Lehmann's bounds on two ¹A₁ levels of Li₂H₂⁶⁺ (butterfly, R = 1.25 bohr)

Two electrons move in the continuum around fixed nuclei: two equilateral triangles of side R share the edge H(1)–H(2) and have their tips at Li(1) and Li(2), with a dihedral angle of 120°, where R = 1.25. In atomic units Ĥ = h₁ + h₂ + 1/r₁₂, with h = −∇²/2 − 1/r_H(1) − 1/r_H(2) − 3/r_Li(1) − 3/r_Li(2). Energies omit the nuclear repulsion, 1/1.25 + 4·3/1.25 + 9/1.875 = 15.2. The point group is C2v, with H(1) at (0.63, 0, −0.41), H(2) at (−0.63, 0, −0.41), Li(1) at (0, 0.94, 0.14) and Li(2) at (0, −0.94, 0.14). In the sector ¹A₁ (totally symmetric), the levels are E₀ ≤ E₁ ≤ …, with each multiplet counted once. Enclose the lowest few together.

Energy bounds are rounded outwards (lower ones and ρ down, upper ones up), and certified gaps are rounded up. The height above E₀ and its percentage come from the printed bounds.

The states of h below −2.06 are counted by the eigenvalues above 1 of its Birman–Schwinger kernel. Expanding that in 1540 Sturmians, with a bound on the rest, shows that eigenvalue number 18 is at most 0.972, so there are only 17: 8×a₁ + 4×b₂ + 4×b₁ + a₂. Gaussian orbitals |i⟩ approximate those, and 5×a₁ + 3×b₂ + a₂ + 2×b₁ more allow for correlation. Bounds on their residuals prove h ≥ Σ eᵢ|i⟩⟨i| − 2.06(1 − P), where P projects on all 28. These are the main ones used below, with their radius about the centre of charge, their mean inverse distance from each kind of centre (which shows where they sit) and their e:

orbital | √⟨r²⟩ | ⟨1/r_H(1)⟩ | ⟨1/r_Li(1)⟩ | e
1a₁ | 0.985 | 0.92 | 1.65 | −8.008
1b₂ | 1.07 | 0.81 | 1.84 | −7.596
2a₁ | 1.07 | 1.25 | 1.08 | −5.104
3a₁ | 1.3 | 0.76 | 0.86 | −4.182
4a₁ | 1.9 | 0.62 | 0.67 | −3.436
2b₂ | 1.6 | 0.71 | 0.77 | −3.364
5a₁ | 1.8 | 0.67 | 0.57 | −2.795

Without repulsion a configuration has its bare energy, the sum of its e. A state with an electron outside P is only known to lie above −8.008 − 2.06 = −10.068, a ceiling on every bound from these orbitals. Bazley's projection restores part of the repulsion: by Cauchy–Schwarz, 1/r₁₂ is at least the operator that is (Q r₁₂ Q)⁻¹ on a set Q of configurations and 0 elsewhere, so that replacement lowers every level.

Alone in Q, a configuration is lifted by 1/⟨r₁₂⟩, which is less than its true ⟨1/r₁₂⟩, while the others stay at their bare energies. The lowest few are:

sector | configuration | bare | ⟨r₁₂⟩ | bare + 1/⟨r₁₂⟩ | ⟨1/r₁₂⟩
¹A₁ | (1a₁)² | −8.008 − 8.008 = −16.016 | 1.240 | −15.21 | 1.18
¹A₁ | (1b₂)² | −7.596 − 7.596 = −15.192 | 1.308 | −14.43 | 1.27
¹A₁ | 1a₁ 2a₁ | −8.008 − 5.104 = −13.112 | 1.293 | −12.34 | 1.11
¹A₁ | 1a₁ 3a₁ | −8.008 − 4.182 = −12.190 | 1.438 | −11.49 | 0.926
¹A₁ | 1a₁ 4a₁ | −8.008 − 3.436 = −11.444 | 1.940 | −10.93 | 0.687
¹A₁ | 1b₂ 2b₂ | −7.596 − 3.364 = −10.960 | 1.741 | −10.39 | 0.795
¹A₁ | 1a₁ 5a₁ | −8.008 − 2.795 = −10.803 | 1.971 | −10.30 | 0.597

That projection supplies a ρ ≤ Eₙ. Take the lowest n Ritz functions ψ of K correlated Gaussians, with upper bounds λ and residuals r = (Ĥ − λ)ψ. If their matrix of (Ĥ − x)(Ĥ − ρ) has k negative eigenvalues, then at least k levels lie between x and ρ, so Eₙ₋ₖ > x. That is Lehmann's bound. Even with half its kinetic energy, h is certified to stay above −14.1. So with T the electrons' kinetic energy and any s > 0, Ĥ + c ≥ (T + s)/2 for c = 28.2 + s/2. Dividing the product by Ĥ + c gives a weighted bound, in which (ρ + c)μ takes the place of ‖r‖² when x is near λ, for a certified μ ≥ 2⟨r|(T + s)⁻¹|r⟩. For comparison, "one by one" estimates the gap from applying that to single functions from the top down, each taking as its ρ the better of the result for the level above and Bazley's bound on it.

¹A₁ has 13·14/2 (a₁⊗a₁) + 7·8/2 (b₂⊗b₂) + 6·7/2 (b₁⊗b₁) + 2·3/2 (a₂⊗a₂) = 143 configurations. With Q made from the lowest orbitals:

orbitals | size of Q | E₀ ≥ | E₁ ≥ | E₂ ≥
1 | 1 | −15.210 | −15.192 | −13.112
2 | 2 | −15.208 | −14.109 | −13.112
3 | 4 | −15.204 | −14.064 | −12.249
4 | 5 | −15.202 | −14.062 | −12.243
6 | 12 | −15.187 | −14.043 | −12.238
9 | 18 | −15.186 | −14.019 | −12.227
13 | 34 | −15.184 | −14.015 | −12.208
17 | 57 | −15.183 | −14.006 | −12.192
22 | 88 | −15.173 | −13.988 | −12.182
28 | 143 | −15.166 | −13.913 | −12.123

Take n = 2, ρ = −12.123, s = 5 and c = 30.7. In brackets is each Ritz value's gap to its weighted lower bound, with both rounded outwards:

K | λ₀ | λ₁ | seconds
8 | −15.082 (0.697) | −13.714 (1.514) | 0.4
16 | −15.125 (0.137) | −13.767 (0.328) | 0.7
32 | −15.133 (0.028) | −13.779 (0.058) | 2.1
64 | −15.1354 (0.0032) | −13.7817 (0.0077) | 8.4
128 | −15.13559 (0.00046) | −13.7820 (0.0011) | 27
256 | −15.135615 (0.000051) | −13.78206 (0.00017) | 120

At K = 256, the certified gaps compare with the estimates from the matrix's diagonal alone:

level | ‖r‖²/(ρ − λ) | unweighted gap | μ(ρ + c)/(ρ − λ) | weighted gap | one by one
E₀ | 0.473/3.012615 ≈ 0.16 | 0.16 | 8.06×10⁻⁶·18.577/3.012615 ≈ 5.0×10⁻⁵ | 0.000051 | 0.00010
E₁ | 0.570/1.65906 ≈ 0.34 | 0.35 | 1.42×10⁻⁵·18.577/1.65906 ≈ 0.00016 | 0.00017 | 0.00016

level | leading configurations (uncertified) | best enclosure | height above E₀
E₀ | (1a₁)² 80%, (1b₂)² 19% | [−15.135666, −15.135615] | —
E₁ | (1b₂)² 76%, (1a₁)² 18% | [−13.78223, −13.78206] | [1.353385, 1.353606] (±0.0082%)